The Neumann gap of a polyomino of 18 squares

· A · · · · · ·
· B · C · · · ·
· D E F G H I J
K L M N O · · ·
· P Q R · · · ·

With ∂ψ/∂n = 0 on the boundary of these 18 unit squares, the continuum −∇² has λ₁ = 0. Bound λ₂. Does the Payne–Weinberger bound for convex regions survive?

Bounds are rounded outwards (lower ones down, upper ones up). Widths come from the printed bounds.

Let m be the mean of ψ on a square. Over adjacent pairs, Σ(m − m′)² ≤ ∫|∇ψ|², and the variance within the squares is at most ∫|∇ψ|²/π². Adding the variances between and within them gives 1/λ₂ ≤ 1/a + 1/π², where a is the gap of the squares' graph Laplacian.

Dropping DL, FN, GO, PQ and QR leaves a tree. Join every pair of squares by its path. By Cauchy–Schwarz, 18/a is at most the largest total length of the paths through one link.

link | smaller side | sizes | each side's summed distances to it | total length
EM | KLMNOPQR | 8, 10 | 11, 23 | 8×10 + 10×11 + 8×23 = 374
EF | CFGHIJ | 6, 12 | 11, 25 | 6×12 + 12×11 + 6×25 = 354
FG | GHIJ | 4, 14 | 6, 38 | 4×14 + 14×6 + 4×38 = 292
GH | HIJ | 3, 15 | 3, 52 | 3×15 + 15×3 + 3×52 = 246
DE | ABD | 3, 15 | 3, 36 | 3×15 + 15×3 + 3×36 = 198
LM | KLP | 3, 15 | 2, 39 | 3×15 + 15×2 + 3×39 = 192
MN | NOR | 3, 15 | 2, 39 | 3×15 + 15×2 + 3×39 = 192
HI | IJ | 2, 16 | 1, 67 | 2×16 + 16×1 + 2×67 = 182
BD | AB | 2, 16 | 1, 51 | 2×16 + 16×1 + 2×51 = 150
IJ | J | 1, 17 | 0, 83 | 17 + 83 = 100
AB | A | 1, 17 | 0, 67 | 17 + 67 = 84
KL | K | 1, 17 | 0, 55 | 17 + 55 = 72
LP | P | 1, 17 | 0, 55 | 17 + 55 = 72
NO | O | 1, 17 | 0, 55 | 17 + 55 = 72
NR | R | 1, 17 | 0, 55 | 17 + 55 = 72
CF | C | 1, 17 | 0, 47 | 17 + 47 = 64
MQ | Q | 1, 17 | 0, 43 | 17 + 43 = 60

So a ≥ 9/187 and λ₂ ≥ 0.0478. The full Laplacian has the diagonal (1, 2, 1, 3, 3, 4, 3, 2, 2, 1, 1, 4, 4, 4, 2, 2, 3, 2). With 0.14 taken off it, the pivots are 0.860, 0.697, 0.860, 1.43, 2.16, 2.23, 2.41, 1.45, 1.17, 0.0040, 0.860, 1.39, 0.104, −175, 11.0, 1.05, 0.768, 0.101. Only N's is negative, so a > 0.14 and λ₂ ≥ 0.138. From above, try a bilinear ψ with these corner values:

  · −11 −11   ·   ·   ·   ·   ·   ·
  · −10 −10   0   0   ·   ·   ·   ·
  ·  −8  −7  −1   2   9  16  21  23
 −7  −7  −5  −2   2   7  16  21  23
 −7  −6  −5  −3   0   3   ·   ·   ·
  ·  −6  −5  −3  −2   ·   ·   ·   ·

Summed from A to R, ∫|∇ψ|² = (6 + 40 + 24 + 28 + 132 + 76 + 226 + 394 + 150 + 24 + 4 + 16 + 40 + 88 + 154 + 6 + 24 + 34)/6 = 733/3, ∫ψ² = (3972 + 2776 + 12 + 1654 + 570 + 40 + 1012 + 5380 + 12396 + 17436 + 1642 + 1198 + 526 + 64 + 400 + 1092 + 588 + 160)/36 = 25459/18 and ∫ψ = 11/4. Without its mean, ψ gives λ₂ ≤ 0.173. On triangles of diameter h, Crouzeix–Raviart elements with Liu's correction, and conforming linear ones, give these lower and upper bounds:

h | edges | lower | upper | width/upper | time
1 | 122 | 0.147 | 0.173 | 15% | 8 ms
1/2 | 460 | 0.1543 | 0.1642 | 6.0% | 20 ms
1/4 | 1784 | 0.1571 | 0.1611 | 2.5% | 30 ms
1/8 | 7024 | 0.1582 | 0.1598 | 1.0% | 0.2 s (also bounding λ₃ to λ₆)

The farthest corners are 8 apart across and 2 in height. For a convex region, Payne and Weinberger would give λ₂ ≥ π²/68 = 0.145. Here it happens to hold, since λ₂ ≥ 0.1582.